Heisenberg tree of seven spins with a staggered mode

With Pauli matrices X, Y, Z, and no cut-off on the quanta, whose energy is the unit,
H = h + a†a + gV(a + a†), g = 0.3,
h = X₁X₂ + Y₁Y₂ + Z₁Z₂ + X₂X₃ + Y₂Y₃ + Z₂Z₃ + X₃X₄ + Y₃Y₄ + Z₃Z₄ + X₄X₅ + Y₄Y₅ + Z₄Z₅ + X₅X₆ + Y₅Y₆ + Z₅Z₆ + X₅X₇ + Y₅Y₇ + Z₅Z₇,
V = Z₁ − Z₂ + Z₃ − Z₄ + Z₅ − Z₆ − Z₇.
Enclose the lowest energy E.

Bounds are rounded outwards (lower ones down, upper ones up). Gaps come from the printed numbers.

h has the lowest level −10.927. With |A|² = A†A, dropping |a + gV|² leaves h − 0.09V² ≥ −13.420, where
V² = 7 − 2(Z₁Z₂ − Z₁Z₃ + Z₁Z₄ − Z₁Z₅ + Z₁Z₆ + Z₁Z₇ + Z₂Z₃ − Z₂Z₄ + Z₂Z₅ − Z₂Z₆ − Z₂Z₇ + Z₃Z₄ − Z₃Z₅ + Z₃Z₆ + Z₃Z₇ + Z₄Z₅ − Z₄Z₆ − Z₄Z₇ + Z₅Z₆ + Z₅Z₇ − Z₆Z₇).
The bound ignores the commutators
C = [h, V] = 4i(X₁Y₂ − Y₁X₂ − X₂Y₃ + Y₂X₃ + X₃Y₄ − Y₃X₄ − X₄Y₅ + Y₄X₅ + X₅Y₆ − Y₅X₆ + X₅Y₇ − Y₅X₇),
D = [V, C] = −16(X₁X₂ + Y₁Y₂ + X₂X₃ + Y₂Y₃ + X₃X₄ + Y₃Y₄ + X₄X₅ + Y₄Y₅ + X₅X₆ + Y₅Y₆ + X₅X₇ + Y₅Y₇),
C†C = 192 − 32(Z₁Z₂ − X₁X₃ − Y₁Y₃ + Z₂Z₃ − X₂X₄ − Y₂Y₄ + Z₃Z₄ − X₃X₅ − Y₃Y₅ + Z₄Z₅ − X₄X₆ − Y₄Y₆ − X₄X₇ − Y₄Y₇ + Z₅Z₆ + Z₅Z₇ − X₆X₇ − Y₆Y₇) + 32(X₁Y₂X₃Y₄ − X₁Y₂Y₃X₄ − Y₁X₂X₃Y₄ + Y₁X₂Y₃X₄ − X₁Y₂X₄Y₅ + X₁Y₂Y₄X₅ + Y₁X₂X₄Y₅ − Y₁X₂Y₄X₅ + X₁Y₂X₅Y₆ − X₁Y₂Y₅X₆ − Y₁X₂X₅Y₆ + Y₁X₂Y₅X₆ + X₁Y₂X₅Y₇ − X₁Y₂Y₅X₇ − Y₁X₂X₅Y₇ + Y₁X₂Y₅X₇ + X₂Y₃X₄Y₅ − X₂Y₃Y₄X₅ − Y₂X₃X₄Y₅ + Y₂X₃Y₄X₅ − X₂Y₃X₅Y₆ + X₂Y₃Y₅X₆ + Y₂X₃X₅Y₆ − Y₂X₃Y₅X₆ − X₂Y₃X₅Y₇ + X₂Y₃Y₅X₇ + Y₂X₃X₅Y₇ − Y₂X₃Y₅X₇ + X₃Y₄X₅Y₆ − X₃Y₄Y₅X₆ − Y₃X₄X₅Y₆ + Y₃X₄Y₅X₆ + X₃Y₄X₅Y₇ − X₃Y₄Y₅X₇ − Y₃X₄X₅Y₇ + Y₃X₄Y₅X₇).

Eigenstates have ⟨[H, Va]⟩ = ⟨(C − V)a − gV²⟩ = 0. Adding cg times this and its adjoint turns the square into |a + g(1 − c)V − gcC|², and leaves h − g²[(1 + c²)V² − c(1 − c)D + c²C†C]. Its lowest level, a lower bound on E for any c, is at least −13.219 at c = 0.03, −13.129 at 0.05, −13.069 at 0.1, −13.272 at 0.15 and −13.796 at 0.2 (near the best of eleven values tried, 40 ms in all). For c = 0.1 the operator is
h − 0.0909V² + 0.0081D − 0.0009C†C.

The adiabatic bound works with the coordinate q = (a + a†)/2 instead. The zero-point energy of an oscillator of frequency κ gives a†a ≥ (1 − κ²)q² − (1 − κ)/2, and what is left can be minimized at each q. The lowest level of h + 0.6qV is concave in q, so it lies above its chords, and its slope is at most 4.2 in size. At q = 0, ±0.4, …, ±2.8 it is at least −10.927, −11.717, −12.832, −14.103, −15.464, −16.886, −18.352, −19.851. With κ = 0.1 the worst piece is −9.776 − 3.555q + 0.99q² − 0.45, at q ≈ 1.795, so E ≥ −13.418. A finer grid gives −13.411 at κ = 0.1, and a coherent state at q = 1.8 gives E ≤ −12.928.

Ritz gives −11.602 with 1 quantum, −12.085 with 2, −12.637 with 4, −12.946 with 8 and −12.9696849 with 16. From below, E ≥ x if every 128×128 pivot Fₙ = h + n − x − (n + 1)g²VFₙ₊₁⁻¹V is positive, where a completed square shows Fₙ ≥ n/2 for large n. With that and Ritz at 33 quanta, E is in [−12.9696867, −12.9696866] (0.5 s). Relative to the shift from h's level (≈ 2.04) the gaps are 22% (square), 4.9% (commutator) and 22% (adiabatic).

uncertified means | h | V² | D | C†C
lowest level at c = 0 | −10.30 | 34.68 | 89.16 | 318.79
at c = 0.1 | −9.95 | 37.92 | 79.09 | 349.68
Ritz state, with ⟨a†a⟩ ≈ 3.1 | −9.81 | 38.48 | 76.50 | 370.23

As g varies, with the lower bounds on the left:
g | square | commutator (c) | adiabatic (κ) | E | coherent state
0.075 | −11.043 | −11.004 (0.15) | −11.137 (0.75) | [−10.980, −10.979] | −10.957
0.15 | −11.422 | −11.273 (0.1) | −11.483 (0.45) | [−11.188, −11.187] | −11.119
0.225 | −12.164 | −11.879 (0.1) | −12.157 (0.15) | [−11.762, −11.761] | −11.699
0.3 | −13.420 | −13.069 (0.1) | −13.411 (0.1) | [−12.970, −12.969] | −12.928
0.45 | −17.867 | −17.533 (0.05) | −17.957 (0.05) | [−17.479, −17.478] | −17.458
0.6 | −24.934 | −24.677 (0.03) | −25.127 (0) | [−24.636, −24.635] | −24.616